The best shape of cluster for the extended Hubbard model on the simple hexagonal lattice at n = 7/5

Spin-½ electrons move on an infinite three-dimensional lattice. The bond vectors, in the lattice basis, are of two types:
  α: (1,0,0), (0,1,0), (1,1,0), with t = 1, V = 1.5
  β (between layers): (0,0,1), with t = 0.25, V = 0.38
Each site has eight bonds.

  H = Σ_bonds [−t T_ij + V n_i n_j] + Σ_sites U d_i,

with T_ij = Σ_σ (c†_iσ c_jσ + h.c.), n_i = n_i↑ + n_i↓ and d_i = n_i↑ n_i↓. Here U = 4. There are n = 7/5 electrons per site, and e is the ground-state energy per site.

Which of these clusters of six sites gives the highest lower bound on e? Sites are named by position, so 100 is the site at (1,0,0).
  (a) 000 001 002 003 004 010
  (b) 001 002 003 010 011 112
  (c) 000 001 002 010 012 111
  (d) 011 101 110 111 112 221
  (e) 000 001 010 020 120 130
  (f) 000 001 010 101 110 120
  (g) 000 001 010 020 110 120
  (h) 000 001 010 100 110 120
  (i) 001 010 011 021 111 121

Bounds are rounded outwards (lower ones down, upper ones up), and a tiny safety margin can shift even round values. Gaps come from the printed numbers.

Averaging a ground state over the lattice's symmetries keeps its energy and gives equivalent terms equal means. So if a cluster operator h has the same total coefficient, for each type of term, as one cell of H − μ Σ n_i, then e − 1.4μ = ⟨h⟩, which is at least the lowest level λ of h over all sectors of particle number and Sᶻ. Each bound has its own best μ, and a cluster's means refer to a mixture of the lowest states of h with the right density. A cell has three α bonds and one β bond, so with the sites numbered as listed, equal weights are:
cluster | bonds | shape | weight of a bond (α, β) | of a site
(a) | α 16, β 12 23 34 45 | path | 3, 1/4 | 1/6
(b) | α 15 26, β 12 23 45 | tree | 3/2, 1/3 | 1/6
(c) | α 14 26 35, β 12 23 | tree | 1, 1/2 | 1/6
(d) | α 14 24 46, β 34 45 | star | 1, 1/2 | 1/6
(e) | α 13 34 35 45 46 56, β 12 | two triangles, two dangling sites | 1/2, 1 | 1/6
(f) | α 13 15 24 35 36 56, β 12 | two triangles, two dangling sites | 1/2, 1 | 1/6
(g) | α 13 15 34 35 36 46 56, β 12 | three triangles, one dangling site | 3/7, 1 | 1/6
(h) | α 13 14 15 35 36 45 56, β 12 | three triangles, one dangling site | 3/7, 1 | 1/6
(i) | α 13 15 34 35 36 46 56, β 23 | three triangles, one dangling site | 3/7, 1 | 1/6

Upper bounds come from trial states. Uncorrelated sites, filled at random so as to minimize just the on-site terms, have energy 11.1648. A Hartree–Fock state in a tripled cell (local spins up to 0.11, a net spin of 0.03 per site, densities that differ by up to 1.35 on equivalent sites) gives e ≤ 9.8478. Separate rods holding 7/12 of the bonds, in matrix-product states of bond dimension 50, give e ≤ 10.0034. A gap is the distance from a lower bound to 9.8478, relative to the energy 11.1648 − 9.8478 = 1.3170 gained over the uncorrelated sites.

Each bound is at its best μ. N lists the particle numbers in one optimal mixture, with uncertified probabilities.
cluster | equal weights | optimized weights | gap | N | seconds
(a) | −1.4411 | 6.3728 | 264% | 6 (0.067), 7 (0.181), 8 (0.034), 9 (0.716), others (0.002) | 4
(b) | 0.8129 | 6.4805 | 256% | 8 (0.60), 9 (0.40) | 0.9
(c) | 6.3583 | 6.4924 | 255% | 8 (0.60), 9 (0.40) | 0.3
(d) | 1.1924 | 7.5344 | 176% | 2 (0.045), 4 (0.060), 6 (0.054), 8 (0.331), 10 (0.510) | 0.4
(e) | 6.2012 | 8.7661 | 82% | 8 (0.60), 9 (0.40) | 0.6
(f) | 6.8767 | 8.8574 | 75% | 7 (0.006), 8 (0.587), 9 (0.407) | 0.7
(g) | 6.2037 | 8.9326 | 69% | 8 (0.60), 9 (0.40) | 0.9
(h) | 5.4867 | 8.9902 | 65% | 7 (0.066), 8 (0.469), 9 (0.465) | 0.9
(i) | 4.9063 | 8.9848 | 66% | 7 (0.014), 8 (0.714), 9 (0.130), 10 (0.142) | 0.8

Cluster (h) is best after optimization, while with equal weights (f) is best. Here a cluster with more bonds always gives the better optimized bound. Reweighting helps (a) most, by 7.8139.

The weights of (a), at μ = 23.81, round to
  h = −3 T_16 − 0.25 T_12 + 2.72 d_1 − 0.3 d_2 + 1.58 d_6 + 4.5 n_1 n_6 + 0.38 n_1 n_2 − 12.53 n_1 − 0.44 n_2 − 10.84 n_6.
With 0, 1, 2, … electrons the lowest levels are about 0.00, −14.80, −26.31, −26.965, −26.965, −26.965, −26.965, −26.965, −26.965, −26.965, −26.962, −26.958, −24.10. The proved minimum gives e ≥ −26.9653 + 23.81 × 1.4 = 6.3687. A separate certificate, not shown, has less rounded coefficients, and its own minimum over all particle numbers gives 6.3728.

The weights of (i), at μ = 20.06, round to
  h = −0.61(T_13 + T_34)/2 − 0.58(T_15 + T_46)/2 − 1.41(T_35 + T_36)/2 − 0.4 T_56 − 0.25 T_23 + 0.51(d_1 + d_4)/2 + 0.12 d_2 + 2.09 d_3 + 1.28(d_5 + d_6)/2 + 1.24(n_1 n_3 + n_3 n_4)/2 + 0.86(n_1 n_5 + n_4 n_6)/2 + 1.71(n_3 n_5 + n_3 n_6)/2 + 0.69 n_5 n_6 + 0.38 n_2 n_3 − 3.84(n_1 + n_4)/2 − 0.84 n_2 − 7.57 n_3 − 7.81(n_5 + n_6)/2.
The levels are about 0.00, −7.90, −13.98, −16.24, −17.78, −18.55, −19.05, −19.094, −19.098, −19.099, −19.104, −18.48, −16.60. The proved minimum gives e ≥ −19.1041 + 20.06 × 1.4 = 8.9799. A separate certificate with less rounded coefficients gives 8.9848.

For (h), at μ = 19.84, h is the sum over rows of the coefficient times the average of the operators.
operators | equal share | mean at equal shares (uncertified) | optimized coefficient, rounded
T_ij on α bonds, total −3:
  T_13 | 1/7 | 1.08 | −0.49
  T_14 | 1/7 | 0.42 | −0.3
  T_15 | 1/7 | 0.65 | −0.67
  T_35 | 1/7 | 0.76 | −0.66
  T_36 | 1/7 | −0.01 | −0.32
  T_45 | 1/7 | 0.50 | −0.24
  T_56 | 1/7 | 0.58 | −0.32
d_i, total 4:
  d_1 | 1/6 | 0.10 | 1.69
  d_2 | 1/6 | 0.99 | 0.19
  d_3 | 1/6 | 0.65 | 0.57
  d_4 | 1/6 | 0.91 | 0.32
  d_5 | 1/6 | 0.02 | 1.04
  d_6 | 1/6 | 0.94 | 0.19
n_i n_j on α bonds, total 4.5:
  n_1 n_3 | 1/7 | 0.96 | 0.86
  n_1 n_4 | 1/7 | 1.29 | 0.7
  n_1 n_5 | 1/7 | 0.11 | 1.21
  n_3 n_5 | 1/7 | 0.34 | 0.72
  n_3 n_6 | 1/7 | 3.14 | 0.25
  n_4 n_5 | 1/7 | 0.45 | 0.51
  n_5 n_6 | 1/7 | 0.45 | 0.25
n_i, total −19.84:
  n_1 | 1/6 | 0.69 | −6.66
  n_2 | 1/6 | 1.99 | −0.8
  n_3 | 1/6 | 1.62 | −3.68
  n_4 | 1/6 | 1.91 | −2.17
  n_5 | 1/6 | 0.25 | −5.49
  n_6 | 1/6 | 1.94 | −1.04
The terms that leave no choice add −0.25 T_12 + 0.38 n_1 n_2.
The levels are about 0.00, −7.16, −12.94, −15.93, −17.87, −18.43, −18.73, −18.762, −18.798, −18.790, −18.73, −18.04, −16.16. The proved minimum gives e ≥ −18.7982 + 19.84 × 1.4 = 8.9778. A separate certificate with less rounded coefficients gives 8.9902. Equal weights let ⟨n_3 n_6⟩ exceed ⟨n_1 n_5⟩ by 3.03, and the optimum brings both to about 1.85.

The gap 0.8576 of (h) splits among the terms of H by the difference of their uncertified means:
term | coefficient per site | mean in the bound | in the best trial state | part of the gap
T_ij on α bonds | −3 | 0.5504 | 0.3117 | 0.7161
T_ij on β bonds | −0.25 | 0.9551 | 0.1452 | 0.2025
d_i | 4 | 0.4758 | 0.5870 | 0.4448
n_i n_j on α bonds | 4.5 | 1.8456 | 1.7343 | −0.5009
n_i n_j on β bonds | 0.38 | 1.7680 | 1.7550 | −0.0049

Two shapes can share H, each adding its own λ. Pairing (h) with (i) gives 8.9922, and pairing it with (a), (b), (c), (d), (e), (f) or (g) gains nothing at this precision.

Result: 8.9922 ≤ e ≤ 9.8478, a gap of 65%. The lower bound comes from pairing (h) with (i), by a separate certificate that is not shown.

With U and V set to zero, the optimized bounds become (a) −3.8539, (b) −3.7895, (c) −3.7754, (d) −3.1914, (e) −2.0997, (f) −2.0695, (g) −2.0512, (h) −2.0363 and (i) −2.1001, so the lead is unchanged.